Where Temple's bound loses for ¹Σg⁺, ³Σu⁺ and ¹Σu⁺ in He₂H³⁺ (line, R = 1.25 bohr)

Two electrons move in the continuum around fixed nuclei: He(1), H and He(2) lie on a line in that order, with spacing R, where R = 1.25. In atomic units Ĥ = h₁ + h₂ + 1/r₁₂, with h = −∇²/2 − 2/r_He(1) − 1/r_H − 2/r_He(2). Energies omit the nuclear repulsion, 2·2/1.25 + 4/2.5 = 4.8. The point group is D∞h, of whose rotations about the z axis only multiples of 45° are used to sort the states. In each of the sectors ¹Σg⁺ (totally symmetric), ³Σu⁺ (transforming like z) and ¹Σu⁺, the levels are E₀ ≤ E₁ ≤ …, with each multiplet counted once. How is a trial function's residual spread over kinetic energy, and what does weighting it gain?

Bounds are rounded outwards (lower ones and ρ down, upper ones up), and gaps and percentages come from the printed numbers. Gaps, w and w·m are rounded up, and shares of ‖r‖² down.

Certified lower bounds on the levels of h include −3.887 (1σg), −3.492 (1σu), −2.205 (2σg) and −1.334 (2σu). Their sums bound the levels of Ĥ, as the repulsion is positive. Bazley's projection, 1/r₁₂ ≥ (Q r₁₂ Q)⁻¹ with Q spanned by the pairs of 40 orbitals, restores part of it:

sector | some low configurations without repulsion | Bazley's E₀ ≥ | Bazley's E₁ ≥
¹Σg⁺ | (1σg)² −7.774, (1σu)² −6.984, 1σg 2σg −6.092 | −7.070 | −6.156
³Σu⁺ | 1σg 1σu −7.379, 1σu 2σg −5.697, 1σg 2σu −5.221 | −6.904 | −5.136
¹Σu⁺ | 1σg 1σu −7.379, 1σu 2σg −5.697, 1σg 2σu −5.221 | −6.352 | −4.939

For a normalized ψ of K symmetrized correlated Gaussians, λ = ⟨Ĥ⟩ is an upper bound and r = (Ĥ − λ)ψ is the residual. If λ < ρ ≤ E₁, then (Ĥ − E₀)(Ĥ − ρ) ≥ 0, which gives Temple's E₀ ≥ λ − ‖r‖²/(ρ − λ). Even with half its kinetic energy, h is certified to stay above −6.3. So with T the electrons' kinetic energy and any s > 0, Ĥ + c ≥ (T + s)/2 for c = 12.6 + s/2. Dividing the product by Ĥ + c discounts the residual's short wavelengths, and gives the weighted bound E₀ ≥ λ − μ(ρ + c)/(ρ − λ) for a certified μ ≥ 2⟨r|(T + s)⁻¹|r⟩. Both norms are rounded up far enough to cover the rounding of λ.

Both norms come from m(t) = ⟨r|exp(−tT)|r⟩, in which kinetic energies above about 1/t are damped: ‖r‖² = m(0), and μ must be at least 2∫exp(−st)m(t)dt over t > 0. That integrand is convex, so trapezoids overestimate it, and any μ ≥ Σ w·m will do. The weight w is exp(−st) times the lengths of the intervals beside t, with 2/s for the unbounded one. Each sector's first table has m for several bases, and that sum for the largest, all rounded up. Its second compares some smaller bases' gaps with their error, estimated by the height δ of their λ above the best one.

¹Σg⁺ has ρ = −6.156, s = 2 and c = 13.6:

t | m, K = 16 | m, K = 64 | m, K = 256 | w | w·m
0 | 2.40 | 0.397 | 0.0710 | 1.00×10⁻⁶ | 7.10×10⁻⁸
1×10⁻⁶ | not computed | not computed | 0.00566 | 5.00×10⁻⁶ | 2.83×10⁻⁸
5×10⁻⁶ | not computed | not computed | 0.00118 | 1.90×10⁻⁵ | 2.25×10⁻⁸
2×10⁻⁵ | not computed | 0.0541 | 0.000393 | 9.50×10⁻⁵ | 3.74×10⁻⁸
0.0001 | not computed | 0.0159 | 0.000137 | 0.000480 | 6.58×10⁻⁸
0.0005 | 0.510 | 0.00556 | 5.11×10⁻⁵ | 0.00190 | 9.71×10⁻⁸
0.002 | 0.174 | 0.00194 | 1.96×10⁻⁵ | 0.00947 | 1.86×10⁻⁷
0.01 | 0.0469 | 0.000470 | 5.12×10⁻⁶ | 0.0471 | 2.42×10⁻⁷
0.05 | 0.00968 | 8.47×10⁻⁵ | 7.63×10⁻⁷ | 0.172 | 1.32×10⁻⁷
0.2 | 0.00165 | 1.14×10⁻⁵ | 8.52×10⁻⁸ | 0.637 | 5.43×10⁻⁸
1 | 0.000166 | 9.34×10⁻⁷ | 3.50×10⁻⁹ | 0.244 | 8.54×10⁻¹⁰

The sum is at most 9.38×10⁻⁷. With μ = 9.38×10⁻⁷ and λ = −7.05463057 the gap is 9.38×10⁻⁷·7.444/0.89863057 ≤ 0.00000778, against Temple's 0.0710/0.89863057 ≤ 0.0791. So E₀ ∈ [−7.05463835, −7.05463057].

K | λ | δ | ‖r‖² | μ | Temple gap/δ | weighted gap/δ
4 | −6.982 | 0.0726 | 5.60 | 0.124 | 93 | 15
8 | −7.037 | 0.0176 | 3.61 | 0.0382 | 233 | 18
16 | −7.0512 | 0.00343 | 2.40 | 0.00882 | 782 | 21
32 | −7.05422 | 0.000411 | 0.948 | 0.00112 | 2568 | 23
64 | −7.054597 | 3.36×10⁻⁵ | 0.397 | 9.40×10⁻⁵ | 13149 | 23

³Σu⁺ has ρ = −5.136, s = 2 and c = 13.6:

t | m, K = 16 | m, K = 64 | m, K = 256 | w | w·m
0 | 1.60 | 0.238 | 0.0673 | 1.00×10⁻⁶ | 6.73×10⁻⁸
1×10⁻⁶ | not computed | not computed | 0.00240 | 5.00×10⁻⁶ | 1.20×10⁻⁸
5×10⁻⁶ | not computed | 0.0413 | 0.000494 | 1.90×10⁻⁵ | 9.39×10⁻⁹
2×10⁻⁵ | not computed | 0.0194 | 0.000189 | 9.50×10⁻⁵ | 1.80×10⁻⁸
0.0001 | 0.456 | 0.00591 | 7.52×10⁻⁵ | 0.000480 | 3.61×10⁻⁸
0.0005 | 0.174 | 0.00169 | 3.01×10⁻⁵ | 0.00190 | 5.72×10⁻⁸
0.002 | 0.0767 | 0.000560 | 1.19×10⁻⁵ | 0.00947 | 1.13×10⁻⁷
0.01 | 0.0221 | 0.000141 | 3.38×10⁻⁶ | 0.0471 | 1.60×10⁻⁷
0.05 | 0.00406 | 2.60×10⁻⁵ | 5.17×10⁻⁷ | 0.172 | 8.90×10⁻⁸
0.2 | 0.000533 | 3.30×10⁻⁶ | 4.87×10⁻⁸ | 0.637 | 3.11×10⁻⁸
1 | 6.07×10⁻⁵ | 2.06×10⁻⁷ | 2.02×10⁻⁹ | 0.244 | 4.93×10⁻¹⁰

The sum is at most 5.94×10⁻⁷. With μ = 5.94×10⁻⁷ and λ = −6.89907846 the gap is 5.94×10⁻⁷·8.464/1.76307846 ≤ 0.00000286, against Temple's 0.0673/1.76307846 ≤ 0.0382. So E₀ ∈ [−6.89908132, −6.89907846].

K | λ | δ | ‖r‖² | μ | Temple gap/δ | weighted gap/δ
4 | −6.860 | 0.0391 | 5.72 | 0.0800 | 85 | 10
8 | −6.8908 | 0.00828 | 3.88 | 0.0202 | 267 | 12
16 | −6.8976 | 0.00148 | 1.60 | 0.00354 | 614 | 11
32 | −6.89892 | 0.000158 | 0.590 | 0.000432 | 2118 | 13
64 | −6.899068 | 1.05×10⁻⁵ | 0.238 | 2.85×10⁻⁵ | 12856 | 13

¹Σu⁺ has ρ = −4.939, s = 2 and c = 13.6:

t | m, K = 16 | m, K = 64 | m, K = 256 | w | w·m
0 | 1.95 | 0.400 | 0.0580 | 1.00×10⁻⁶ | 5.80×10⁻⁸
1×10⁻⁶ | not computed | not computed | 0.00354 | 5.00×10⁻⁶ | 1.77×10⁻⁸
5×10⁻⁶ | not computed | not computed | 0.000873 | 1.90×10⁻⁵ | 1.66×10⁻⁸
2×10⁻⁵ | not computed | 0.0722 | 0.000363 | 9.50×10⁻⁵ | 3.45×10⁻⁸
0.0001 | not computed | 0.0250 | 0.000145 | 0.000480 | 6.96×10⁻⁸
0.0005 | 0.413 | 0.00763 | 6.29×10⁻⁵ | 0.00190 | 1.20×10⁻⁷
0.002 | 0.186 | 0.00244 | 2.82×10⁻⁵ | 0.00947 | 2.68×10⁻⁷
0.01 | 0.0488 | 0.000615 | 7.60×10⁻⁶ | 0.0471 | 3.58×10⁻⁷
0.05 | 0.00867 | 0.000102 | 1.13×10⁻⁶ | 0.172 | 1.95×10⁻⁷
0.2 | 0.00151 | 1.20×10⁻⁵ | 1.17×10⁻⁷ | 0.637 | 7.46×10⁻⁸
1 | 0.000147 | 1.15×10⁻⁶ | 4.95×10⁻⁹ | 0.244 | 1.21×10⁻⁹

The sum is at most 1.22×10⁻⁶. With μ = 1.22×10⁻⁶ and λ = −6.29323871 the gap is 1.22×10⁻⁶·8.661/1.35423871 ≤ 0.00000781, against Temple's 0.0580/1.35423871 ≤ 0.0429. So E₀ ∈ [−6.29324652, −6.29323871].

K | λ | δ | ‖r‖² | μ | Temple gap/δ | weighted gap/δ
4 | −6.239 | 0.0542 | 4.83 | 0.102 | 69 | 13
8 | −6.275 | 0.0182 | 3.51 | 0.0390 | 144 | 14
16 | −6.2899 | 0.00334 | 1.95 | 0.00834 | 432 | 16
32 | −6.29278 | 0.000459 | 0.736 | 0.00116 | 1184 | 16
64 | −6.293195 | 4.37×10⁻⁵ | 0.400 | 0.000119 | 6759 | 17

At most 2.72 m(t) of ‖r‖² can lie at kinetic energies T < 1/t, so the rest lies higher. That share is shown for the largest basis, using a lower bound on its ‖r‖². The table also gives the factors by which the error and the two norms fall as K grows, and the enclosure's width relative to the ionization energy (the ion's ground energy, from a separate trial function, less this level's upper bound: −3.886 + 7.054 = 3.168 for ¹Σg⁺, −3.886 + 6.899 = 3.013 for ³Σu⁺, −3.886 + 6.293 = 2.407 for ¹Σu⁺).

sector | share of ‖r‖² | K | δ falls by | μ by | ‖r‖² by | width | seconds for the largest basis
¹Σg⁺ | 1 − 2.72·0.00566/0.0705 ≥ 78% at T > 1000000 | 16 → 64 | 102 | 94 | 6.0 | 0.00025% | 41
³Σu⁺ | 1 − 2.72·0.00240/0.0668 ≥ 90% at T > 1000000 | 16 → 64 | 141 | 124 | 6.7 | 0.000095% | 41
¹Σu⁺ | 1 − 2.72·0.00354/0.0576 ≥ 83% at T > 1000000 | 16 → 64 | 76 | 70 | 4.9 | 0.00032% | 42